Lower bounds from smaller clusters, for charges (+2, +1, −1, −1) of masses (1.5, 1.5, 1, 1)

Four point charges move in continuous three-dimensional space, with H = Σ pᵢ²/2mᵢ + Σᵢ<ⱼ qᵢqⱼ/rᵢⱼ and ħ = 1. Particles 1 to 4 have charges +2, +1, −1, −1 and masses 1.5, 1.5, 1, 1. E is the bottom of the spectrum, at zero total momentum, with identical particles symmetric in space. Labels such as 13 name groups of particles. Bound E by splitting H.

Bounds are rounded outwards (lower ones down, upper ones up). Gaps, and percentages of them, come from the printed numbers.

If H is split into pieces, E is at least the sum of their ground energies. An attraction −g/r with kinetic energy νk²/2, where the momentum k is conjugate to the separation, has the ground energy −g²/(2ν). An isolated pair has ν = 1/mᵢ + 1/mⱼ:
attracting pairs | g | ν | energy alone
13, 14 | 2 | 5/3 | −1.2
23, 24 | 1 | 5/3 | −0.3

Drop the repulsions (12, 34) and divide each particle's kinetic energy equally among its attractions. Rounded down, the pairs get ν₁₃ = ν₁₄ = ν₂₃ = ν₂₄ = 5/6, so E ≥ −½[2 × 4/(5/6) + 2 × 1/(5/6)] = −6.0000. Better, particle 1 gives 0.5 to 13 and 0.5 to 14; 2 gives 0.5 to 23 and 0.5 to 24; 3 gives 0.78 to 13 and 0.22 to 23; 4 gives 0.78 to 14 and 0.22 to 24. Then ν₁₃ = ν₁₄ = 1.113; ν₂₃ = ν₂₄ = 0.5533, and E ≥ −½[2 × 4/1.113 + 2 × 1/0.5533] ≥ −5.4013.

At zero total momentum p₁ can be eliminated, and any combination Σcₙpₙ with cⱼ − cᵢ = 1 (and c₁ = 0) is conjugate to the separation of i and j. A semidefinite program picks
k₁₃ = 0.443p₂ + p₃ + 0.256p₄, ν₁₃ = 1.444
k₁₄ = 0.443p₂ + 0.256p₃ + p₄, ν₁₄ = 1.444
k₂₃ = −0.649p₂ + 0.351p₃ − 0.118p₄, ν₂₃ = 0.909
k₂₄ = −0.649p₂ − 0.118p₃ + 0.351p₄, ν₂₄ = 0.909
To three decimals, Σνk² is 1.333p₂² + 1.663p₃² + 1.663p₄² + 1.332p₂·p₃ + 1.332p₂·p₄ + 1.328p₃·p₄, and twice the kinetic energy is 1.333p₂² + 1.667p₃² + 1.667p₄² + 1.333p₂·p₃ + 1.333p₂·p₄ + 1.333p₃·p₄. Unrounded, the latter minus the former is positive semidefinite. So E ≥ −½[2 × 4/1.444 + 2 × 1/0.909] ≥ −3.8702.

A triple can also keep part of a repulsion. Each takes a positive part of the kinetic form, which fixes its three ν (rounded here, with their shares of the isolated values; the rest of each is spent in triples that lack that pair). Its energy is at least inf (hφ)/φ for its Hamiltonian h and any φ > 0 (Barta). Here log φ is a polynomial of 255 terms in compactified distances, and Bernstein expansions verify the infimum. With optimized shares:
134: potential −1.24/r₁₃ − 1.24/r₁₄ + 1/r₃₄, with ν₁₃ = 0.9663 (58%), ν₁₄ = 0.9663 (58%), ν₃₄ = 0.7217 (36%). Its pair 13 alone would have −0.7956, and the triple is above −0.95673.
123 (and likewise 124): potential −0.76/r₁₃ − 1/r₂₃ + 1/r₁₂, with ν₁₃ = 0.6972 (42%), ν₂₃ = 1.2271 (74%), ν₁₂ = 0.2901 (22%). Its pair 13 alone would have −0.4142, and the triple is above −0.42374.
No attraction goes to 234. So E ≥ −0.95673 − 2 × 0.42374 ≥ −1.8043.

From above, the separately calculated fragments 134 + 2 give E ≤ −1.7482, which 200 correlated Gaussians don't improve. Relative to that energy:
pieces | E ≥ | gap | seconds
pairs, equal shares | −6.0000 | 243% | –
pairs, tuned shares | −5.4013 | 209% | –
pairs, mixed momenta | −3.8702 | 121% | 0.02
triples | −1.8043 | 3.2% | 42
Thus −1.8043 ≤ E ≤ −1.7482, from the row for triples. Triples close 97% of the gap that pairs leave.

The rest is uncertified. The triples' own trial energies add up to −1.7933, so up to about 20% of their gap comes from bounding them, and the rest from the splitting. With the repulsions dropped, the best triples would give about −3.78. The last column is the loss, relative to |E|, of the best splitting without that triple and its copies.
triple | loss without it
134 | 41%
123 (×2) | 65%